Temple and Schur bounds for Fe₂Ni₂ as an open chain of 4

Sites 1, 4 are Fe³⁺ (s = 5/2); sites 2, 3 are Ni²⁺ (s = 1). H = Σ J Sᵢ·Sⱼ over 3 bonds (model values, cm⁻¹):
J = 40 on 1–2, 3–4
J = 22 on 2–3
Bound E(S), the lowest energy of total spin S, and find the ground state's spin.

Bounds are rounded outwards (lower ones down, upper ones up), and the squared elements w and the terms of Schur's sum are rounded up. Errors and differences come from the printed numbers.

With S(…) summing spins, H is H₀ = 40 S₁·S₂ + 40 S₃·S₄ plus V = 22 S₂·S₃. If S(1,2) and S(3,4) have spins a and b, H₀ has Kambe's levels ε = 20 a(a+1) + 20 b(b+1) − 430. Also 22 S₂·S₃ ≥ −22×1×(1 + 1) = −44.

By Weyl, a sector's nth level is at least its nth ε − 44; ρ is this bound for n = 2. Its first Kambe state has ⟨H⟩ = η ≥ E, where each bond of V adds J × projection factors × the dot product of the groups it joins. V's squared elements w to other states follow from 6j symbols, and only nonzero ones are listed. Temple gives E ≥ η − Σw/(ρ − η) if η < ρ. The Schur complement gives E ≥ L if L < ρ and Σ w/(ε − 44 − L) ≤ η − L.

S = 0, 3 multiplets: (a, b) = (3/2, 3/2) at ε = −280, (5/2, 5/2) at −80, (7/2, 7/2) at 200.
  η = −280 + 22×(−2/5)×(−2/5)×(−15/4) = −293.2, and ρ = −124.
  To (5/2, 5/2) at −80: w = 22²×98/75 < 632.5
  Temple: E ≥ −293.2 − 632.5/169.2 ≥ −296.94.
  Schur: L = −296.86 works, as 632.5/172.86 ≤ 3.66 ≤ 3.66.

S = 1, 7 multiplets: (a, b) = (3/2, 3/2) at ε = −280, (3/2, 5/2) at −180, (5/2, 3/2) at −180, (5/2, 5/2) at −80, …
  η = −280 + 22×(−2/5)×(−2/5)×(−11/4) = −289.68, and ρ = −224.
  To (3/2, 5/2) at −180: w = 22²×84/625 < 65.05
  To (5/2, 3/2) at −180: w = 22²×84/625 < 65.05
  To (5/2, 5/2) at −80: w = 22²×686/625 < 531.3
  Temple: E ≥ −289.68 − 661.4/65.68 ≥ −299.76.
  Schur: L = −294.64 works, as 65.05/70.64 + 65.05/70.64 + 531.3/170.64 ≤ 0.921 + 0.921 + 3.114 = 4.956 ≤ 4.96.

S = 2, 9 multiplets: (a, b) = (3/2, 3/2) at ε = −280, (3/2, 5/2) at −180, (5/2, 3/2) at −180, (5/2, 5/2) at −80, …
  η = −280 + 22×(−2/5)×(−2/5)×(−3/4) = −282.64, and ρ = −224.
  To (3/2, 5/2) at −180: w = 22²×196/625 < 151.8
  To (5/2, 3/2) at −180: w = 22²×196/625 < 151.8
  To (5/2, 5/2) at −80: w = 22²×1372/1875 < 354.2
  Temple: E ≥ −282.64 − 657.8/58.64 ≥ −293.86.
  Schur: L = −289.43 works, as 151.8/65.43 + 151.8/65.43 + 354.2/165.43 ≤ 2.321 + 2.321 + 2.142 = 6.784 ≤ 6.79.

S = 3, 9 multiplets: (a, b) = (3/2, 3/2) at ε = −280, (3/2, 5/2) at −180, (5/2, 3/2) at −180, (5/2, 5/2) at −80, …
  η = −280 + 22×(−2/5)×(−2/5)×(9/4) = −272.08, and ρ = −224.
  To (3/2, 5/2) at −180: w = 22²×224/625 < 173.5
  To (5/2, 3/2) at −180: w = 22²×224/625 < 173.5
  To (5/2, 5/2) at −80: w = 22²×196/625 < 151.8
  Temple: E ≥ −272.08 − 498.8/48.08 ≥ −282.46.
  Schur: L = −279.33 works, as 173.5/55.33 + 173.5/55.33 + 151.8/155.33 ≤ 3.136 + 3.136 + 0.978 = 7.25 ≤ 7.25.

Diagonalization certifies −296.1699 ≤ E(0) ≤ −296.1698. Errors from that upper end, relative to η − E ≈ −293.2 + 296.1698 = 2.9698, with Schur and Ritz keeping the lowest Kambe states exactly:
  Weyl: ≥ −324 (937%)
  Temple: ≥ −296.94 (26%)
  1 state: ≥ −296.86 (23%), ≤ −293.2 (100%)
  2 states: ≥ −296.1702 (0.013%), ≤ −296.1601 (0.33%)
Second-order perturbation theory, −293.2 − 632.5/200 ≈ −296.36, is too low by 6.4% of η − E.

For other spins Weyl gives E(4) ≥ −224 from (3/2, 5/2), E(5) ≥ −124 from (5/2, 5/2), E(6) ≥ 16 from (5/2, 7/2), and no less for the rest. So S = 0 is lowest, by between −294.64 + 296.1698 = 1.5298 and −289.68 + 296.1699 = 6.4899 cm⁻¹.